Two bosons on a ring with two barriers

Two bosons (ħ = m = 1) move in the continuum on a ring of circumference 4, with −2 ≤ x ≤ 2, in the potential v(x) = 2χ[−1.5, −0.5] + 0.5χ[0.75, 1.25], where χ is 1 on its interval and 0 elsewhere. They have the softened dipolar repulsion w(r) = 2/(r² + 1)^(3/2) along the chord r = (4/π)|sin(πΔx/4)|. E is the lowest level without flux. What does a flux Φ of half a quantum do?

Bounds, including those on w and one-particle levels, are rounded outwards (lower ones down, upper ones up). Tabulated gaps come from the printed numbers.

The lowest one-particle levels are:
Φ | orbital | free wavenumber | energy to first order in v | certified at least
0 | 1 | 0 | 0 + 0.563 | 0.364
0 | 2, 3 | ±(1/2)π | 1.234 + 0.562 ± 0.375 | 1.390, 2.207
½ | 1, 2 | ±(1/4)π | 0.308 + 0.562 ± 0.389 | 0.471, 1.002
Dropping w gives E ≥ 2 × 0.364 = 0.728, and w ≥ w(4/π) ≥ 0.471 raises that to 1.199.

A preliminary trial state gives E ≤ 1.73. Bazley's inequality w ≥ P[P(w + c)⁻¹P]⁻¹P − c holds for any projection P and shift c > 0. If P keeps the orbital products with energy under the cutoff 1.73 + c, all others stay at or above 1.73, and a finite matrix gives the bound. For the orbitals (1,1) alone, ⟨w⟩ ≈ 1.100 would become 1/0.6050 − 0.7 ≈ 0.953 at c = 0.7. The cutoff 2.43 keeps (1,1) and (1,2), where 1/(w + 0.7) ≈ [[0.605, 0], [0, 0.502]]. From unrounded entries and orbital energies, H becomes [[1.682, 0], [0, 3.047]], which gives 1.682. The final trial state's main configurations in the first eight orbitals have these uncertified weights.
orbitals | energy | in that matrix's lowest state | in the final trial state
(1,1) | 2 × 0.364 = 0.728 | 1.0000 | 0.9535
(2,2) | 2 × 1.390 = 2.780 | left out | 0.0308
(1,3) | 0.364 + 2.207 = 2.571 | left out | 0.0113
(3,3) | 2 × 2.207 = 4.414 | left out | 0.0041
all others | – | under 0.0005 | 0.0003

Rayleigh–Ritz gives upper bounds, and gaps are relative to w's effect, 0.993.
c | cutoff | states | lower | upper | gap | time
0.7 | 2.43 | 2 | 1.68 | 1.83 | 15% | 50 ms
3 | 4.73 | 6 | 1.7195 | 1.7229 | 0.34% | 60 ms
10 | 11.73 | 15 | 1.72108 | 1.72122 | 0.014% | 40 ms
30 | 31.73 | 39 | 1.721114 | 1.721160 | 0.0046% | 50 ms
So 1.721114 ≤ E ≤ 1.721160. Even without w, the enclosures of the orbital energies would leave a gap of 3.6×10⁻⁵. The trial state has ⟨w⟩ ≈ 0.891 and largest natural occupations 1.928, 0.062, 0.010, under 0.001.

The same method encloses the other state.
state | bound without w | main orbitals and weight | lower | upper | minus E
lowest level at Φ = ½ | 0.942 | (1,1), 91% | 1.998485 | 1.998518 | [0.277325, 0.277404]
The flux raises the ground state by between 0.277325 and 0.277404.

Other repulsions give:
w | ground state at Φ = 0 | at Φ = ½ | shift
0.2/(r² + 1)^(3/2) | [0.83843, 0.83847] | [1.05980, 1.05983] | [0.22133, 0.22140]
0.5/(r² + 1)^(3/2) | [0.99755, 0.99760] | [1.23140, 1.23143] | [0.23380, 0.23388]
1/(r² + 1)^(3/2) | [1.25172, 1.25177] | [1.50395, 1.50399] | [0.25218, 0.25227]
3/(r² + 1)^(3/2) | [2.14561, 2.14567] | [2.43331, 2.43335] | [0.28764, 0.28774]